A ±J spin glass on the square-octagon lattice, repeating every 24 sites

The infinite square-octagon lattice consists of the integer points (x, y) with exactly one coordinate divisible by 3, with metric R² = x² + y². Spins σ = ±1 have H = −Σ J σσ′, with bonds on the pairs at R² = 1 and those at 2. The couplings have periods (9,0) and (0,6). A cell's sites are a (1,0), b (2,0), c (4,0), d (5,0), e (7,0), f (8,0), g (0,1), h (3,1), i (6,1), j (0,2), k (3,2), l (6,2), m (1,3), n (2,3), o (4,3), p (5,3), q (7,3), r (8,3), s (0,4), t (3,4), u (6,4), v (0,5), w (3,5), x (6,5). Two letters name a bond, which may cross into the next cell. Unless listed, J = 1.

Sample 1: J = −1 on ab, cd, ei, gj, nt, ot, qr, sv.
Sample 2: J = −1 on gj, hk, ko, op, rs.
Sample 3: J = −1 on av, bw, cw, dx, ei, ex, lp, lq, ms, op, qr, ux.
Sample 4: J = −1 on cw, di, dx, jm, mn, nt, pu, qr, qu, tw.

Bound each sample's ground-state energy per cell, E₀, over all configurations of the infinite lattice.

Per cell, E = −S + 2W, where S is the sum of the strengths |J|, and W is that sum over the broken (positive) terms. A loop with a negative product of J is frustrated: it must break a bond. If such loops are weighted so that those through each term add to at most its strength, their total weight is at most W. Those tried here repeat no letter, and loops must close in the infinite lattice.

Sample 1 has S = 36. Its shortest candidate has 4 terms (diex), and the best weights give W ≥ 1. Breaking di in every cell would pay for it, but gives abwtnmsv no break. Allowing up to 8, 10, 12, 14 terms (4, 16, 34, 66 candidates) gives 5/2, 5/2, 5/2, 3.
The certificate puts weight 1 on abwtnmsv; 1/2 on diex, cdilpokh, efgjrqli, cdxefgjrqupokh. So E₀ ≥ −36 + 2·3 = −30.
Setting σ = +1 only on b, c, h, j, k, m, n, r, s, t, w breaks ei, ko, nt, so W = 3 and E₀ = −30. The shortest loops proved 33% of W. A ground state can break terms with spare strength only at zero density, and here these are ag, bh, cw, fv, jm, kn, lp, lq, ot, pu, qu, rs, ux.

Sample 2 has S = 36. Its shortest candidates have 4 terms (jmsr, knto), and the best weights give W ≥ 2. Breaking jm, kn in every cell would pay for these, but gives cdxupotw no break. Allowing up to 8 terms (6 candidates) gives 3.
The certificate puts weight 1/2 on jmsr, knto, cdxupotw, cdilpokh, efvsrqux, efgjrqli. So E₀ ≥ −36 + 2·3 = −30.
Setting σ = −1 only on j, k, m, n, o, s, t, v, w, x, and reversing all spins with each step of (0,6), breaks jr, ko, ux, so W = 3 and E₀ = −30. The shortest loops proved 67% of W.

Sample 3 has S = 36. Its shortest candidates have 4 terms (agfv, diex, jmsr), and the best weights give W ≥ 3.
The certificate puts weight 1 on agfv, diex, jmsr. So E₀ ≥ −36 + 2·3 = −30.
Setting σ = +1 only on p, q, s, u, v, and reversing all spins with each step of (0,6), breaks av, ei, rs, so W = 3 and E₀ = −30. Strength is spare on ab, bh, bw, cd, ch, cw, ef, gj, hk, il, kn, ko, lp, lq, mn, nt, op, ot, pu, qr, qu, sv, tw, ux.

Sample 4 has S = 36. Its shortest candidates have 4 terms (bhcw, jmsr, knto), and the best weights give W ≥ 3.
The certificate puts weight 1 on bhcw, jmsr, knto. So E₀ ≥ −36 + 2·3 = −30.
Setting σ = +1 only on c, d, m, r, s, u, v, w, x, and reversing all spins with each step of (0,6), breaks ch, jr, nt, so W = 3 and E₀ = −30. Strength is spare on ab, ag, av, cd, di, dx, ef, ei, ex, fg, fv, gj, hk, il, lp, lq, mn, op, pu, qr, qu, sv, tw, ux.

All this took 0.3 s.